A stack of four layers of electrons and holes

Fermions with the Coulomb interaction fill parallel planes, each with density 1/(πr_s²) and a neutralizing background in that plane, with no tunnelling. In Hartree units, we bound the ground-state energy per particle, ε, for d = 5, 15 and 20.

Layer | Height z | Charge | r_s | Flavours | Mass
1 | 0 | −1 | 20 | 2 | 2
2 | d | 1 | 10 | 6 | 1
3 | 2d | 1 | 15 | 2 | 5
4 | 3d | −1 | 10 | 2 | 5

Bounds on ε are rounded outwards (lower ones down, upper ones up). Gaps and the trial's gain come from the printed numbers.

A layer with ν flavours has kinetic energy at least t = 1/(ν m r_s²), and its Fermi sea has the exchange energy −8/(3π√ν r_s). From above, each layer is independently a sea, a polarized sea or a crystal (a polarized determinant of Gaussians on a triangular lattice). Let x be its share of the particles.

Layer | Share x | t | Exchange | Best state | Kinetic | Potential
1 | 9/97 | 0.000625 | −0.0300 | crystal | 0.00410 | −0.05204
2 | 36/97 | 0.00167 | −0.0347 | crystal | 0.01731 | −0.09742
3 | 16/97 | 0.000444 | −0.0400 | crystal | 0.00339 | −0.07004
4 | 36/97 | 0.00100 | −0.0600 | crystal | 0.00656 | −0.10409
So Σxt = 0.00112 and ε ≤ −0.0813.

From below (Onsager, Lieb–Narnhofer), smear each charge of layer i, and its background, over a ball of radius Rᵢ, and let zᵢⱼ be the layers' distances. By Newton's theorem that can only lower repulsion, and leaves attraction alone if Rᵢ + Rⱼ ≤ zᵢⱼ. The smeared energy is positive, once the self-energies 3x/(5R) are added. A sheet's potential is −2πn|z|, so unsmearing the backgrounds costs xᵢ⟨|zᵢⱼ + h − h′| − zᵢⱼ⟩/r_s,j² for each ordered pair of layers, h and h′ being heights in their balls. Within a layer that's 18xR/(35r_s²). For hollow shells 3/5 and 18/35 become 1/2 and 2/3.

d = 5 | 1 | 2 | 3 | 4
R | 1.72 | 3.28 | 2.04 | 2.96
R/r_s | 0.086 | 0.33 | 0.14 | 0.30
self-energy | 0.03237 | 0.06789 | 0.04851 | 0.07523
own background | 0.00021 | 0.00626 | 0.00077 | 0.00565
Opposite charges about touch for 1–2 (1.72 + 3.28 ≤ 5) and 3–4 (2.04 + 2.96 ≤ 5). The overlap 2–3 costs less than 0.00001. So ε ≥ 0.00112 − 0.22400 − 0.01289 − 0.00001, which certifies −0.2358.

d = 15 | 1 | 2 | 3 | 4
R | 6.5 | 8.5 | 7 | 8
R/r_s | 0.33 | 0.85 | 0.47 | 0.80
self-energy | 0.00856 | 0.02620 | 0.01414 | 0.02784
own background | 0.00078 | 0.01622 | 0.00264 | 0.01527
Opposite charges about touch for 1–2 (6.5 + 8.5 ≤ 15) and 3–4 (7 + 8 ≤ 15). The overlap 2–3 costs less than 0.00001. So ε ≥ 0.00112 − 0.07674 − 0.03491 − 0.00001, which certifies −0.1106.

d = 20 | 1 | 2 | 3 | 4
R | 10.2 | 9.8 | 10.4 | 9.6
R/r_s | 0.51 | 0.98 | 0.69 | 0.96
self-energy | 0.00546 | 0.02272 | 0.00952 | 0.02320
own background | 0.00122 | 0.01871 | 0.00392 | 0.01832
Opposite charges about touch for 1–2 (10.2 + 9.8 ≤ 20) and 3–4 (10.4 + 9.6 ≤ 20). The overlap 2–3 costs less than 0.00001. So ε ≥ 0.00112 − 0.06090 − 0.04217 − 0.00001, which certifies −0.1020.

ε ≥ | d = 5 | d = 15 | d = 20
equal shells | −0.2129 (R = 2.5) | −0.1075 (R = 7.5) | −0.1047 (R = 9.5)
unequal shells | −0.2023 | −0.1075 | −0.1033
unequal balls | −0.2358 | −0.1106 | −0.1020
best gap/0.0824, the trial's gain over Σxt | 147% | 32% | 25%